Thermal correlation of the spin-½ XYZ model on the comb at T = 25

The infinite comb has sites A and B in each cell (x). With a bare letter meaning cell 0, the bonds of type 1 are the translates of A–A(1); those of type 2 are the translates of A–B. Each site has Pauli matrices X, Y, Z, and H is the sum of −XᵢXⱼ + 2 YᵢYⱼ − 4 ZᵢZⱼ over bonds of type 1 and −2 XᵢXⱼ + 4 YᵢYⱼ − 8 ZᵢZⱼ over bonds of type 2. Bound ⟨Z₁Z₂⟩, where spin 1 is on A and spin 2 is on B, in any equilibrium state at temperature T = 25 that has all of H's symmetries.

Bounds are rounded outwards (lower ones down, upper ones up), unless marked "about". Gaps come from the printed numbers.

In equilibrium no local operator a can lower the free energy, which gives the energy–entropy balance ⟨a†[H,a]⟩/T ≥ ⟨a†a⟩ ln(⟨a†a⟩/⟨aa†⟩). The right side is convex, and so at least its tangent (1 + t)⟨a†a⟩ − c⟨aa†⟩ whenever c ≥ eᵗ.

Number the nearby sites 3 = A(1), 4 = A(−1). Then [H, X₁] = −4iZ₁Y₃ − 4iZ₁Y₄ − 8iY₁Z₃ − 8iY₁Z₄ − 8iZ₁Y₂ − 16iY₁Z₂ and [H, Z₁] = 2iY₁X₃ + 2iY₁X₄ + 4iX₁Y₃ + 4iX₁Y₄ + 4iY₁X₂ + 8iX₁Y₂, and so on. Symmetry, with complex conjugation, reduces the averages needed below to m₁ = ⟨Z₁Z₂⟩, m₂ = ⟨X₁X₂⟩, m₃ = ⟨Y₁Y₂⟩, m₄ = ⟨Y₁Y₃⟩, m₅ = ⟨X₁X₃⟩, m₆ = ⟨Z₁Z₃⟩, m₇ = ⟨Z₂Z₃⟩, m₈ = ⟨Y₂Y₃⟩ and m₉ = ⟨X₂X₃⟩. Each inequality is scaled to whole numbers.

For a lower bound:
a = X₂ + iZ₁Y₂ has ⟨a†a⟩ = 2 − 2m₁, ⟨aa†⟩ = 2 + 2m₁ and ⟨a†[H,a]⟩ = −32 + 32m₁ − 16m₂ − 16m₃ − 8m₄ + 4m₅, and with t = −1/4, c = 11/14 gives −423 + 1523m₁ − 224m₂ − 224m₃ − 112m₄ + 56m₅ ≥ 0.
a = −iY₂ − Z₁X₂ has ⟨a†a⟩ = 2 − 2m₁, ⟨aa†⟩ = 2 + 2m₁ and ⟨a†[H,a]⟩ = −32 + 32m₁ + 8m₂ + 8m₃ − 8m₄ + 4m₅, and with t = −1/4, c = 11/14 gives −423 + 1523m₁ + 112m₂ + 112m₃ − 112m₄ + 56m₅ ≥ 0.
Added with weights 1, 2, these make −1269 + 4569m₁ − 336m₄ + 168m₅ ≥ 0. As no m exceeds 1 in size, m₁ ≥ 255/1523, about 0.167.

For an upper bound:
a = −iY₂ + Z₁X₂ has ⟨a†a⟩ = 2 + 2m₁, ⟨aa†⟩ = 2 − 2m₁ and ⟨a†[H,a]⟩ = 32 + 32m₁ + 8m₂ − 8m₃ − 8m₄ + 4m₅, and with t = 1, c = 11/4 gives 139 − 411m₁ + 16m₂ − 16m₃ − 16m₄ + 8m₅ ≥ 0.
a = Z₂ + iX₁Y₂ + iY₁X₂ + Z₁ has ⟨a†a⟩ = 4 + 4m₁ + 4m₂ − 4m₃, ⟨aa†⟩ = 4 + 4m₁ − 4m₂ + 4m₃ and ⟨a†[H,a]⟩ = 48 + 48m₁ + 48m₂ − 48m₃ − 16m₄ + 8m₅ + 32m₆ + 32m₇ + 16m₈ + 8m₉, and with t = 1, c = 11/4 gives 123 + 123m₁ − 427m₂ + 427m₃ − 16m₄ + 8m₅ + 32m₆ + 32m₇ + 16m₈ + 8m₉ ≥ 0.
Added with weights 24, 1, these make 3459 − 9741m₁ − 43m₂ + 43m₃ − 400m₄ + 200m₅ + 32m₆ + 32m₇ + 16m₈ + 8m₉ ≥ 0. As no m exceeds 1 in size, m₁ ≤ 83/191, about 0.435.

Imposing this for every a on k connected sites, at 12 equally spaced t up to ±1.1, with stationarity and positive density matrices on k + 1 sites, is a semidefinite program. Gaps are relative to a 14-site cluster's uncertified 0.32.
k | shapes of k sites | unknown averages | m₁ ≥ | m₁ ≤ | gap | time
1 | 2 | 6 | −0.150 | 1.000 | 359% | 0.2 s
2 | 2 | 12 | 0.277 | 0.350 | 23% | 0.3 s
3 | 2 | 87 | 0.295 | 0.332 | 12% | 3 s

At k = 3, the range is [−0.999, 0.995] without the balance inequalities, [0.295, 0.688] with only the negative t, [0.221, 0.332] with only the positive t, and [0.285, 0.339] with four t up to ±0.9. Leaving out stationarity gives [0.293, 0.334]. At other temperatures, with the t spaced to suit, it is [0.079, 0.082] at T = 100, [0.156, 0.165] at T = 50, [0.484, 0.623] at T = 25/2 and [0.664, 0.913] at T = 25/4.